Bounds on the charge dispersion of a superconducting island with Josephson energy −6 cos φ + 4 cos 2φ − 5 cos 3φ + 0.8 cos 6φ

A superconducting island has H = 4(n − g)² + V in units of its charging energy e²/2C, with V = −6 cos φ + 4 cos 2φ − 5 cos 3φ + 0.8 cos 6φ. The phase φ has period 2π, and n = −i d/dφ counts Cooper pairs, with no cut-off. The offset charge is g. V has a local minimum of −6.20 at φ = 0; local minima of −5.62 at φ ≈ ±1.75; local maxima of 0.824 at φ ≈ ±1.02; a local maximum of 15.8 at φ = π. Bound the charge dispersion, Δ, which is the ground energy at g = ½ minus that at g = 0.

Bounds, including derived ones, are rounded outwards (lower ones down, upper ones up). The relative width of Δ's interval comes from the printed numbers.

Gauging g away makes ψ periodic at g = 0 and antiperiodic at g = ½. Let E₀ be the lowest periodic level, and E₊ and E₋ the lowest even and odd antiperiodic ones, so that Δ = min(E₊, E₋) − E₀. In z = cos φ, V = 25.6z⁶ − 38.4z⁴ − 20z³ + 22.4z² + 9z − 4.8. Each of these states has the sign of a known function G, so μₜ = ∫zᵗ Gψ dφ are moments of a positive measure (Handy and Bessis). Write (H − E)Gh = GR, with primes for d/dz. Then ∫GRψ = 0 for h = zᵗ is their recursion, and their Hankel minors are nonnegative.
For E₀, with G = 1 and μ₀ = 1:
  R = (4z² − 4)h″ + 4zh′ + (25.6z⁶ − 38.4z⁴ − 20z³ + 22.4z² + 9z − 4.8 − E)h
  25.6μₜ₊₆ − 38.4μₜ₊₄ − 20μₜ₊₃ + 22.4μₜ₊₂ + 9μₜ₊₁ + [0.8(5t² − 6) − E]μₜ − 4t(t − 1)μₜ₋₂ = 0
  μ₆ = (24 + 5E − 45μ₁ − 112μ₂ + 100μ₃ + 192μ₄)/128
  μ₇ = (4μ₁ + 5Eμ₁ − 45μ₂ − 112μ₃ + 100μ₄ + 192μ₅)/128
  μ₈ = (152 + 15E − 135μ₁ − 448μ₂ + 10Eμ₂ + 210μ₃ + 352μ₄ + 200μ₅)/256
  μ₄μ₆ − μ₅² = (24μ₄ + 5Eμ₄ − 45μ₁μ₄ − 112μ₂μ₄ + 100μ₃μ₄ + 192μ₄² − 128μ₅²)/128 ≥ 0
For E₊, with G = cos(φ/2) and μ₀ = 1:
  R = (4z² − 4)h″ + (8z − 4)h′ + (25.6z⁶ − 38.4z⁴ − 20z³ + 22.4z² + 9z − 3.8 − E)h
  25.6μₜ₊₆ − 38.4μₜ₊₄ − 20μₜ₊₃ + 22.4μₜ₊₂ + 9μₜ₊₁ + [0.2(20t² + 20t − 19) − E]μₜ − 4tμₜ₋₁ − 4t(t − 1)μₜ₋₂ = 0
  μ₆ = (19 + 5E − 45μ₁ − 112μ₂ + 100μ₃ + 192μ₄)/128
  μ₇ = (20 − 21μ₁ + 5Eμ₁ − 45μ₂ − 112μ₃ + 100μ₄ + 192μ₅)/128
  μ₈ = (137 + 15E − 55μ₁ − 538μ₂ + 10Eμ₂ + 210μ₃ + 352μ₄ + 200μ₅)/256
  μ₄μ₆ − μ₅² = (19μ₄ + 5Eμ₄ − 45μ₁μ₄ − 112μ₂μ₄ + 100μ₃μ₄ + 192μ₄² − 128μ₅²)/128 ≥ 0
For E₋, with G = sin(φ/2) and μ₀ = 1:
  R = (4z² − 4)h″ + (8z + 4)h′ + (25.6z⁶ − 38.4z⁴ − 20z³ + 22.4z² + 9z − 3.8 − E)h
  25.6μₜ₊₆ − 38.4μₜ₊₄ − 20μₜ₊₃ + 22.4μₜ₊₂ + 9μₜ₊₁ + [0.2(20t² + 20t − 19) − E]μₜ + 4tμₜ₋₁ − 4t(t − 1)μₜ₋₂ = 0
  μ₆ = (19 + 5E − 45μ₁ − 112μ₂ + 100μ₃ + 192μ₄)/128
  μ₇ = (−20 − 21μ₁ + 5Eμ₁ − 45μ₂ − 112μ₃ + 100μ₄ + 192μ₅)/128
  μ₈ = (137 + 15E − 215μ₁ − 538μ₂ + 10Eμ₂ + 210μ₃ + 352μ₄ + 200μ₅)/256
  μ₄μ₆ − μ₅² = (19μ₄ + 5Eμ₄ − 45μ₁μ₄ − 112μ₂μ₄ + 100μ₃μ₄ + 192μ₄² − 128μ₅²)/128 ≥ 0

An h with R > 0 contradicts this, and so excludes E. For G = 1 and E = −3.3,
  h = z⁴ + 3z³ − 1.5z² + 2z + 7.8
  h′ = 4z³ + 9z² − 3z + 2
  h″ = 12z² + 18z − 3
  R = 25.6z¹⁰ + 76.8z⁹ − 76.8z⁸ − 84z⁷ + 219.68z⁶ + 29.4z⁵ − 283.62z⁴ − 21.2z³ + 122.97z² + 3.2z + 0.3
R is positive for −1 < z < 1, with minimum 0.28 at z ≈ −0.0130. As h > 0 too, the local energy E + R/h exceeds E, and E₀ > −3.3 (Barta).
For G = 1 and E = −1.4,
  h = −z⁴ − 2z³ − 3z − 5
  h′ = −4z³ − 6z² − 3
  h″ = −12z² − 12z
  R = −25.6z¹⁰ − 51.2z⁹ + 38.4z⁸ + 20z⁷ − 110.4z⁶ + 61.4z⁵ + 173.4z⁴ − 32.4z³ − 91z² + 1.2z + 17
R is positive for −1 < z < 1, with minimum 0.59 at z ≈ 0.600. Here h < 0, so the local energy E + R/h is below E, and E₀ < −1.4.
For G = cos(φ/2) and E = −2.29,
  h = −z⁸ − 3z⁷ − 10z⁶ − 2z⁵ + 28z⁴ + 46z³ − 20.2z² − 2.5z + 111.56
  h′ = −8z⁷ − 21z⁶ − 60z⁵ − 10z⁴ + 112z³ + 138z² − 40.4z − 2.5
  h″ = −56z⁶ − 126z⁵ − 300z⁴ − 40z³ + 336z² + 276z − 40.4
  R = −25.6z¹⁴ − 76.8z¹³ − 217.6z¹² + 84z¹¹ + 1138.4z¹⁰ + 1378.2z⁹ − 2089.81z⁸ − 3160.67z⁷ + 1963.916z⁶ + 2289.42z⁵ − 834.664z⁴ − 618.46z³ + 126.146z² + 45.415z + 3.1444
R is positive for −1 < z < 1, with minimum 0.076 at z ≈ 0.950. Also h > 0, so E₊ > −2.29.
For G = cos(φ/2) and E = −2.22,
  h = z⁸ + 3z⁶ + 2z⁵ − 9.84z⁴ − 17z³ + 7.35z² + 0.5z − 39.6
  h′ = 8z⁷ + 18z⁵ + 10z⁴ − 39.36z³ − 51z² + 14.7z + 0.5
  h″ = 56z⁶ + 90z⁴ + 40z³ − 118.08z² − 102z + 14.7
  R = 25.6z¹⁴ + 38.4z¹² + 31.2z¹¹ − 344.704z¹⁰ − 563z⁹ + 879.636z⁸ + 902.2z⁷ − 883.156z⁶ − 470.72z⁵ + 350.6272z⁴ + 77.65z³ − 41.433z² − 3.99z + 1.768
R is positive for −1 < z < 1, with minimum 0.078 at z ≈ 0.755. Here h < 0, so the local energy E + R/h is below E, and E₊ < −2.22.
Together these prove only E₊ − E₀ < 1.08. The table has the best bounds found as more moments are used, each with an exactly checked h. Diagonalization guides the search for E.

moments up to | E₀ | E₊ | E₋ | Δ | seconds
z⁶ | [−6.3, 15.9] | [−5.3, 17.0] | [−5.3, 16.9] | ≤ 23.2 | 0.1
z⁸ | [−5.2, 1.6] | [−4.5, 0.9] | [−1.7, 3.0] | ≤ 6.1 | 0.1
z¹⁰ | [−3.1, −1.6] | [−3.0, −1.5] | [0.64, 1.7] | ≤ 1.6 | 0.1
z¹² | [−2.51, −2.19] | [−2.32, −2.19] | [0.97, 1.30] | ≤ 0.32 | 0.2
z¹⁶ | [−2.3561, −2.3521] | [−2.2535, −2.2499] | [1.1219, 1.1239] | [0.0986, 0.1062] | 0.3
z²⁰ | [−2.35414, −2.35402] | [−2.251788, −2.251734] | [1.122940, 1.122976] | [0.102232, 0.102406] | 0.4
z²⁴ | [−2.35407899, −2.35407875] | [−2.25176222, −2.25176213] | [1.12295991, 1.12296010] | [0.10231653, 0.10231686] | 0.7

The last interval for Δ has a width of 3.2×10⁻⁶ times its midpoint. At g = ½ the ground state is even about φ = 0 in this gauge, and the first excitation energy lies in [3.37472204, 3.37472232].

The same method gives Δ as the capacitance is scaled, with V and the unit of energy kept.

factor | Δ
0.5 | [0.546952, 0.547001]
1 | [0.10231653, 0.10231686]
2 | [0.01028073, 0.01028170]
3 | [0.0016347, 0.0016371]